The Hartree–Fock weight in SiBr⁺, from energy moments

SiBr⁺ has a bond of 2.12 Å, with z pointing from Si to Br. Ĥ is the Coulomb Hamiltonian of 10 electrons (38 more are frozen) in 8 orbitals: 10σ² 11σ² 5π⁴ 12σ² of Hartree–Fock (RHF) in cc-pVTZ, and the 3 virtual combinations closest to the STO-3G space. Its rounded integrals define a finite-basis problem, not the continuum one. Energies are in mEh, with totals counted from E(RHF) = −2861.137 Eh. The Fock levels are 10σ −1280 (87% on Br), 11σ −871 (56% on Si), 5π −683 (91% on Br), 12σ −663 (63% on Si), 6π −151 (91% on Si) and 13σ 63 (69% on Si). Percentages are uncertified weights of orbitals on atoms and, below, of vectors in excitations i → a of the RHF determinant (only the largest are listed).

ψ is the lowest of 328 ¹A₁ states (in C₂v), with energy E₀. Bound w = |⟨Φ|ψ⟩|², for the RHF determinant Φ, from its Lanczos coefficients a_k (diagonal) and b_k, which encode its energy moments, and a sharp floor under the second level. Bounds are rounded outwards. Widths are taken from the printed bounds; other table entries, intermediate steps and diagnostics use unrounded values.

As exceptions, (V/D)², the share of the variance and the share of the slack come from the printed numbers.

The second ¹A₁ level (89% 5π → 6π), rounded down, is β = 198. A verified Cholesky factorization of Ĥ − β plus a rank-one term proves that only ψ lies below it (this step needs the whole matrix, and is not timed below). So w is Φ's whole weight below 198. These are the heaviest excitations in ψ, each with the norm V and mean energy D of its part of ĤΦ, and the first-order weight (V/D)² (all uncertified):
excitation | coupling V | energy D | (V/D)² | weight in ψ
11σ 12σ → 6π² | 76 | 848 | 0.0080 | 0.012
12σ² → 6π² | 58 | 536 | 0.012 | 0.0095
5π 12σ → 6π 13σ | 85 | 891 | 0.0091 | 0.0078
5π² → 6π² | 72 | 995 | 0.0052 | 0.0067
11σ² → 6π² | 76 | 1006 | 0.0057 | 0.0063

Their V² make up 61% of the variance, b₁² = 211.69². With a₁ = 0, Cantelli's inequality gives w ≥ 198²/(198² + 211.69²) ≈ 0.466. Next, a₂ = 1127.55, so the Ritz values are 563.775 ∓ √(563.775² + 211.69²) = −38.43 and 1165.98. As E₀ is below the first, averaging (Ĥ − 1165.98)² in Φ gives w ≤ (211.69² + 1165.98²)/1204.41² ≈ 0.969 (Gauss). For the other side, the pivots of the Lanczos matrix minus β start from d₁ = −198, with d₂ = 1127.55 − 198 + 211.69²/198 = 1155.9. Closing the chain with a* = β + b₂²/d₂ = 198 + 604.84²/1155.9 = 514.5 makes β an eigenvalue, with the levels −76.6, 198 and 1520.6 (Gauss–Radau) and the lowest eigenvector (1, −0.3617, 0.3702). No spectrum with these moments has less weight below β (Chebyshev–Markov–Stieltjes), so w ≥ 1/(1 + 0.3617² + 0.3702²) ≈ 0.788.

Repeating this for 10 steps (0.5 ms to find a_k and b_k), the lowest levels also enclose E₀ (Lehmann, Ritz). The last column uses the uncertified w = 0.94209:
k | a_k | b_k | d_k | a* | E₀ ≥ | E₀ ≤ | w ≥ | w ≤ | width/(1 − w)
1 | 0 | 212 | −198 | −28 | −226.4 | 0 | 0.466 | 1 | 9.2
2 | 1128 | 605 | 1156 | 515 | −76.6 | −38.4 | 0.788 | 0.969 | 3.1
3 | 2179 | 1122 | 1664 | 955 | −55.2 | −44.4 | 0.888 | 0.955 | 1.2
4 | 3066 | 1586 | 2112 | 1389 | −50.0 | −46.0 | 0.921 | 0.950 | 0.50
5 | 3611 | 1835 | 2222 | 1713 | −48.3 | −46.6 | 0.933 | 0.947 | 0.24
6 | 3939 | 1946 | 2226 | 1900 | −47.71 | −46.97 | 0.9381 | 0.9451 | 0.12
7 | 4027 | 2094 | 2127 | 2259 | −47.50 | −47.12 | 0.9401 | 0.9441 | 0.069
8 | 3859 | 1349 | 1600 | 1336 | −47.39 | −47.23 | 0.9412 | 0.9432 | 0.035
9 | 2385 | 1300 | 1050 | 1808 | −47.359 | −47.290 | 0.94162 | 0.94256 | 0.016
10 | 3747 | 1754 | 1939 | 1786 | −47.343 | −47.310 | 0.94183 | 0.94232 | 0.0085

At k = 3, 81% of the slack is in the lower bound, whose spectrum puts 0.083 at 198. The true second level has no weight, and the heaviest excited levels have 0.0075 at 244 (78% 5π → 6π), 0.0054 at 591 (58% 11σ → 13σ) and 0.0063 at 668 (60% 5π 12σ → 6π 13σ), uncertified. Lowering β to 75 or 2 would leave w ≥ 0.755 or 0.356. Knowing E₀ = −47.33 would give Eckart's w ≥ 198/245.33 ≈ 0.807, and Gordon's w ≤ 1/(1 + (47.33/211.69)²) ≈ 0.953, and then [0.919, 0.946] at k = 2, [0.9360, 0.9441] at k = 3 and [0.9398, 0.9432] at k = 4.

Varying Si–Br, with new orbitals each time:
Si–Br | b₁ | a₂ | b₂ | β | w ≥ (Cantelli) | w at k = 2 | w later | heaviest excitation
1.80 Å | 214 | 1325 | 682 | 292 | 0.650 | [0.872, 0.976] | [0.9521, 0.9556] at k = 6 | 1.5% 12σ² → 6π²
2.12 Å | 212 | 1128 | 605 | 198 | 0.466 | [0.788, 0.969] | [0.9401, 0.9441] at k = 7 | 1.2% 11σ 12σ → 6π²
2.50 Å | 207 | 927 | 508 | 110 | 0.220 | [0.631, 0.957] | [0.9184, 0.9228] at k = 9 | 1.7% 11σ² → 6π²
2.90 Å | 202 | 777 | 424 | 40 | 0.037 | [0.385, 0.944] | [0.8805, 0.8843] at k = 13 | 2.9% 12σ² → 13σ²
3.40 Å | 201 | 660 | 400 | −18 | none | [0.072, 0.927] | [0.8191, 0.8241] at k = 15 | 10% 12σ² → 13σ²

So w falls at each step from 1.80 Å to 3.40 Å.